Two atoms in a one-dimensional trap with a point barrier

Atoms A and B of masses 2 and 1 move on a continuous line, each in a harmonic trap with ħ = ω = 1, at whose centre sits a fixed point barrier C. Pairs repel by gδ(x − x′), with g(AB) = 5, g(AC) = 5 and g(BC) = 3. E is the lowest level of even parity.

Bounds are rounded outwards (lower ones down, upper ones up). Gaps come from the printed numbers.

In mass-scaled coordinates this is a plane oscillator, where a pair of reduced mass μ makes a δ line of strength γ = g√μ: 5√(2/3) = 4.0825 for AB, 5√2 = 7.0711 for AC and 3√1 = 3.0000 for BC. Each ordering fills a wedge of angle φ, with cos²φ = (2/3) × 2/2² = 1/3 (54.736°) for BAC, cos²φ = (2/3) × 1/1² = 2/3 (35.264°) for ABC and φ = 90° for ACB. Free levels are 1, 3, 3, 3, 5, 5, 5, 5, …, and hard cores on all three pairs give 1 + 180°/90.000° in ACB, so 1 ≤ E ≤ 3.

In the free state with (0, 0) quanta along and across AB, √π V = 4.0825 + 7.0711 + 3.0000 ≈ 14.154, so first order estimates 1 + 14.154/√π = 8.986, beyond even the hard-core value.

Weinstein weakens each line by letting it act on only n Hermite modes. With G their free resolvent, each negative eigenvalue of 1/γ + G(ε) is a level lifted above ε. Take ε = 2.34 and the mode exp(−x²/2), which leaves 1.84 for the motion across. On one line G = Γ(−0.67)/2Γ(−0.17) = 0.3034. Between lines √π G = Σⱼ C(2j, j) 4⁻ʲ cos²ʲφ/(2j + 1 − ε):
AB and AC: −1/1.34 + (1/6)/0.66 + (1/24)/2.66 + (5/432)/4.66 + (35/10368)/6.66 + …, so the whole series gives G = −0.2680
AB and BC: −1/1.34 + (1/3)/0.66 + (1/6)/2.66 + (5/54)/4.66 + (35/648)/6.66 + …, so G = −0.0806
AC and BC: −1/1.34, so G = −0.4210.
On AB, AC and BC, 1/γ + G = [[0.2449 + 0.3034, −0.2680, −0.0806], [−0.2680, 0.1414 + 0.3034, −0.4210], [−0.0806, −0.4210, 0.3333 + 0.3034]], with eigenvalues −0.014, 0.642 and 1.00. Of one free level under 2.34, none can stay, so E ≥ 2.34. At 2.39, [[0.601, −0.241, −0.041], [−0.241, 0.497, −0.406], [−0.041, −0.406, 0.689]] lifts zero of one, too few.

Rayleigh–Ritz with polynomials in each wedge's polar coordinates gives upper bounds. Gaps are relative to the shift from 1, about 1.75.
n | trial functions | lower | upper | gap | time
1 | 7 | 2.34 | 2.98 | 37% | 0.14 s
2 | 19 | 2.723 | 2.760 | 2.1% | 0.15 s
4 | 61 | 2.7485 | 2.7531 | 0.26% | 0.18 s
8 | 127 | 2.7519 | 2.7530 | 0.063% | 0.27 s
16 | 271 | 2.75270 | 2.75298 | 0.016% | 0.57 s
32 | 433 | 2.752895 | 2.752980 | 0.0049% | 1.5 s
So 2.752895 ≤ E ≤ 2.752980. Eight modes give 2.537 without AB (whose trial ⟨V⟩ is 0.020), 2.050 without AC (whose trial ⟨V⟩ is 0.084) and 2.280 without BC (whose trial ⟨V⟩ is 0.133).

The same methods enclose the other low levels of this symmetry.
level | free | bounds (lower at n = 8) | all cores hard
second | 3 | [3.882677, 3.882765] | 1 + 180°/54.736° ≈ 4.289 in BAC
third | 3 | [4.54733, 4.54767] | 3 + 180°/90.000° ≈ 5.000 in ACB
fourth | 3 | [4.7011, 4.7044] | 1 + 360°/90.000° ≈ 5.000 in ACB
fifth | 5 | [5.341837, 5.341840] | 1 + 180°/35.264° ≈ 6.104 in ABC
sixth | 5 | [5.82535, 5.82570] | 3 + 180°/54.736° ≈ 6.289 in BAC

Scaling all couplings:
g(AB), g(AC), g(BC) | lower at n = 16 | upper
0.5, 0.5, 0.3 | 1.627425 | 1.627503
2.5, 2.5, 1.5 | 2.52126 | 2.52163
10, 10, 6 | 2.87305 | 2.87327
50, 50, 30 | 2.97346 | 2.97362